Freezing one spin at a time: a lower bound for a seven-site cluster with 12 bonds in the Hubbard model

The seven sites have one orbital each, and the 12 bonds are 1–2–3–4–5–6, 1–3, 1–4, 1–6, 2–4, 2–6, 2–7 and 3–6. The Hamiltonian is H = −t Σ hᵢⱼ + Σ εᵢnᵢ + U Σ nᵢ↑nᵢ↓, where hᵢⱼ = Σσ (c†ᵢσ cⱼσ + h.c.) hops along a bond. Here t = 1 and U = 6, so energies are in units of t. The site energy εᵢ is −2 on site 5, and 0 elsewhere.

We bound E₀, the lowest energy of this finite lattice model with six electrons, from below using only 7×7 matrices.

Bounds are rounded outwards (lower ones down, upper ones up), unless marked “about”. Gaps and percentages come from the printed numbers.

The one-electron levels are −4.043, −2.044, −0.409, 0, 1, 1.436 and 2.060, so six free electrons close a shell below a gap of 0.409. Minimizing the one-body part and the interaction separately gives about −12.99. From above, the best determinant found, with Sᶻ = 1, gives −6.454 and a Lanczos vector of spin 0 over 1225 determinants gives E₀ ≤ −7.238, a correlation energy of 0.784.

Every multiplet has a state with three electrons of each spin. Write H = H↑ + H↓, where H↑ has the up spins' one-body terms and half of the interaction. The down electrons don't move in H↑ (a Falicov–Kimball model), so its minimum is found by freezing them on three sites, raising those by 3, and filling the lowest three levels. H↓ has the same minimum. There are 35 patterns, in 18 symmetry classes, and all were bounded in interval arithmetic in <0.01 s. These are the lowest eight and the highest two. A bond is cut if just one of its ends holds a frozen electron.

frozen on | equivalent patterns | bonds cut | moving electrons there | energy ≥
{1, 4, 6} | 2 | 8 | 0.30 | −5.1522
{1, 3, 7} | 1 | 7 | 0.23 | −5.0430
{1, 2, 7} | 2 | 6 | 0.23 | −4.9797
{2, 4, 6} | 1 | 9 | 0.33 | −4.9768
{1, 3, 4} | 2 | 6 | 0.31 | −4.9307
{1, 2, 4} | 4 | 7 | 0.34 | −4.8308
{4, 6, 7} | 1 | 9 | 0.28 | −4.6091
{1, 4, 7} | 4 | 7 | 0.29 | −4.5299
{4, 5, 6} | 1 | 6 | 1.11 | −2.9799
{4, 5, 7} | 2 | 5 | 0.65 | −2.6455

With {1, 4, 6} frozen, the filled levels are −2.997, −1.911 and −0.245, and the next is 1.374. Before rounding, the filled levels add up to the table's first energy, so E₀ ≥ 2×(−5.1522) = −10.3044. That closes 47% of the distance from −12.99 to the upper bound and leaves 391% of the correlation energy.

Nothing yet makes the frozen and the moving electrons share one density, as the two spins do at Sᶻ = 0 in any multiplet. Adding Σ wᵢ(nᵢ↑ − nᵢ↓) to H↑ and subtracting it from H↓ leaves H unchanged, and keeps the halves mirror images. A moving electron now pays wᵢ and a frozen one −wᵢ. The table gives mean densities per spin and site for the pattern above, each rounded on its own, and tuned values of w, with w₁ = 0.

equivalent sites | frozen | moving | trial state | w
1, 3 | 1/2 | 0.32 | 0.30 | 0
2 | 0 | 0.45 | 0.47 | 0.15
4, 6 | 1 | 0.09 | 0.45 | 0.23
5 | 0 | 0.96 | 0.54 | 1.33
7 | 0 | 0.77 | 0.50 | 0.37

lowest patterns now | bonds cut | filled levels' sum ≥ | Σw over the pattern | energy ≥
{4, 6, 7} | 9 | −3.1374 | 0.83 | −3.9674
{1, 4, 6} | 8 | −3.5066 | 0.46 | −3.9666
{4, 5, 6} | 6 | −2.1747 | 1.79 | −3.9647
{1, 3, 5} | 8 | −2.6270 | 1.33 | −3.9570
{1, 2, 7} | 6 | −3.4347 | 0.52 | −3.9547
{2, 5, 7} | 6 | −2.1041 | 1.85 | −3.9541

So E₀ ≥ 2×(−3.9674) = −7.9348, and the gap shrinks by 77%, to 89% of the correlation energy. For other U and electron numbers N the same steps give:

U | N | a lowest pattern at w = 0 | bonds cut | E₀ ≥ | with tuned w | E₀ ≤ (determinant)
−4 | 6 | {1, 5, 7} | 7 | −21.713 | −21.441 | −20.902
0.5 | 6 | {1, 4, 6} | 8 | −12.683 | −12.125 | −12.105
2 | 6 | {1, 4, 6} | 8 | −11.860 | −10.404 | −10.039
4 | 6 | {1, 4, 6} | 8 | −10.981 | −8.811 | −7.769
8 | 6 | {1, 4, 6} | 8 | −9.784 | −7.532 | −5.902
16 | 6 | {1, 3, 7} | 7 | −8.790 | −6.649 | −4.880
6 | 2 | {7} | 1 | −8.049 | −7.514 | −7.111
6 | 4 | {4, 7} | 5 | −11.458 | −9.517 | −8.784
6 | 8 | {1, 2, 3, 4} | 5 | −5.115 | −2.683 | −1.131
6 | 10 | {1, 2, 4, 6, 7} | 6 | 7.553 | 8.198 | 9.161
6 | 12 | {1, 2, 3, 4, 5, 6} | 1 | 21.961 | 22.351 | 22.504